Three qubits on a triangle with YY coupling, and one mode with bond coupling

With Pauli matrices X, Y, Z and an untruncated oscillator a, in units of a's quantum,
H = 0.25(Z₁ + Z₂) + 0.5Z₃ − 0.5(Y₁Y₂ + Y₁Y₃ + Y₂Y₃) + a†a + 0.5(Y₁Y₂ − Y₂Y₃)(a + a†).
Bound the ground energy E from below, by sums of squares and by constraints on the ground state's moments.

Bounds are rounded outwards (lower ones down, upper ones up). Gaps and percentages come from the printed numbers, unless stated otherwise.

H is real and commutes with Z₁Z₂Z₃. A Ritz state with up to 8 quanta gives E ≤ −1.76335471, which is S ≈ 0.0386 below the uncoupled level at −1.72474. Dropping the square A†A with A = 0.5(Y₁Y₂ − Y₂Y₃) + a leaves −0.5 + 0.25(Z₁ + Z₂) + 0.5Z₃ − 0.5(Y₁Y₂ + Y₂Y₃), so E ≥ −1.8779, a gap of 3.0 S.

Any other squares A†A may be dropped too, if what remains acts on the qubits alone. Letting A combine a, a† and qubit operators of the same symmetry gives −1.7655, closing 98% of that gap. Further terms in A, the best pair first, with the runners-up in brackets:
Y₁Y₃a and Y₁Y₃a†: −1.76392, 99.5% closed (in their place, the pair with X₁Z₂X₃a would reach about −1.76393 and that with Y₂Y₃a −1.76428).

Pruned and rounded, such a certificate is H = R + Σ Qᵢⱼvᵢ†vⱼ, with Q positive semidefinite and given by its lower triangle:
v = (Z₃, Y₁Y₂, iX₁Y₃, iY₂X₃, Y₂Y₃, iZ₁X₂Y₃, Z₁Y₂Y₃, a, a†),
Q = [0.096; −0.014, 0.255; −0.084, 0.062, 0.088; 0.126, −0.093, −0.127, 0.197; 0.058, −0.259, −0.102, 0.152, 0.288; −0.043, 0.032, 0.044, −0.059, −0.052, 0.03; −0.116, 0.017, 0.103, −0.154, −0.071, 0.053, 0.144; 0.053, 0.477, 0.05, −0.075, −0.453, 0.026, −0.065, 0.968; −0.053, 0.023, 0.05, −0.075, −0.047, 0.026, 0.065, 0, 0.032].
Expanding reproduces H's terms with oscillators, here up to adjoints:
Y₁Y₂a: 0.477 + 0.023 = 0.5
Y₂Y₃a: −0.453 − 0.047 = −0.5
a†a: 0.968 + 0.032 = 1
Z₃a: 0.053 − 0.053 = 0
iX₁Y₃a: −0.05 + 0.05 = 0
iY₂X₃a: 0.075 − 0.075 = 0
iZ₁X₂Y₃a: −0.026 + 0.026 = 0
Z₁Y₂Y₃a: −0.065 + 0.065 = 0
What remains is R = −1.13 + 0.392Z₁ + 0.144Z₂ + 0.196Z₃ − 0.294Y₁Y₂ + 0.104Z₁Z₂ + 0.168X₁X₃ + 0.018Y₁Y₃ + 0.308Z₁Z₃ − 0.248Y₂Y₃ + 0.028Y₁Y₂Z₃ + 0.086Z₁X₂X₃ − 0.124Z₁Y₂Y₃ + 0.118Z₁Z₂Z₃, whose lowest eigenvalue gives E ≥ −1.796. This short version closes 72% of the first gap.

Allowing every A that is linear in the oscillator is the same as minimizing ⟨H⟩ over moments of degree 2 with all ⟨A†A⟩ ≥ 0, and gives −1.763390. An eigenstate also has ⟨[H, O]⟩ = 0, which that optimum violates. Of the most violated cases, these four gain most, with shares from unrounded bounds:
[H, Y₁Y₃a²] = Y₁Y₂a − Y₂Y₃a − 0.5iX₁Y₃a² − iY₁X₃a² − 2Y₁Y₃a² has the mean 0.0018. Imposed alone, it closes 1.5% of what is left.
[H, X₁Z₂X₃a²] = X₁X₂Z₃a − Z₁X₂X₃a − 2X₁Z₂X₃a² + iX₁Z₂Y₃a² + 0.5iY₁Z₂X₃a² has the mean 0.0018. Imposed alone, it closes 1.5% of what is left.
[H, Y₂Y₃a²] = a − Y₁Y₃a − 0.5iX₂Y₃a² − iY₂X₃a² − 2Y₂Y₃a² has the mean 0.0010. Imposed alone, it closes under 1% of what is left.
[H, Z₁X₂X₃a²] = −X₁Z₂X₃a − Z₁Z₂Z₃a − 2Z₁X₂X₃a² + iZ₁X₂Y₃a² + 0.5iZ₁Y₂X₃a² has the mean 0.0010. Imposed alone, it closes under 1% of what is left.
A ground state has ⟨O†[H, O]⟩ ≥ 0 as well, since O cannot lower its energy. One case limits the fourth moment:
O = a²: ⟨Y₁Y₂a†²a − Y₂Y₃a†²a + 2a†²a²⟩ ≤ 0.

In the table O runs over the products whose commutator fits the degree, and ⟨Oᵢ†[H, Oⱼ]⟩ is a positive matrix. A row keeps the bound from a subset of its constraints if that came out higher.
constraints | moments | lower bound | gap/S | time
degree 2: squares | 103 | −1.763390 | 9.1e-4 | 20 ms
and [H, O] | 103 | −1.763367 | 3.2e-4 | 20 ms
and O†[H, O] | 103 | −1.763367* | 3.2e-4 | 0.2 s
degree 4: squares alone | 251 | −1.763390 | 9.1e-4 | 0.2 s
and O†[H, O] for O = a² | 251 | −1.7633569 | 5.7e-5 | 0.1 s
and [H, O] | 251 | −1.7633559 | 3.1e-5 | 0.2 s
and O†[H, O] | 251 | −1.76335552* | 2.1e-5 | 2 s
*Proved, but the solver was too inaccurate to tell whether these constraints give more.
Squares of degree 4 alone gain nothing, as their quartic terms cannot cancel. The solver's residuals are bounded with the ground state's ‖aᵏψ‖ ≤ 1, which follows from taking those powers for O. Maximizing ⟨H⟩ under the last row's constraints gives E ≤ −1.7633539 with no trial state.

With ⟨H⟩ held below the Ritz bound, the sixth row encloses these moments of the equal mixture of ground states:
moment | first row's optimum (uncertified) | proved
⟨Z₁⟩ | −0.462 | [−0.4617, −0.4616]
⟨Z₂⟩ | −0.425 | [−0.4248, −0.4247]
⟨Z₃⟩ | −0.606 | [−0.6062, −0.6061]
⟨Y₁Y₂⟩ | 0.849 | [0.8485, 0.8486]
⟨Y₁Y₃⟩ | 0.713 | [0.7128, 0.7129]
⟨Y₂Y₃⟩ | 0.740 | [0.7396, 0.7397]
⟨Y₁Y₂a⟩ | −0.086 | [−0.0856, −0.0855]
⟨Y₂Y₃a⟩ | 0.028 | [0.0279, 0.0280]
⟨a²⟩ | 0.057 | [0.0567, 0.0568]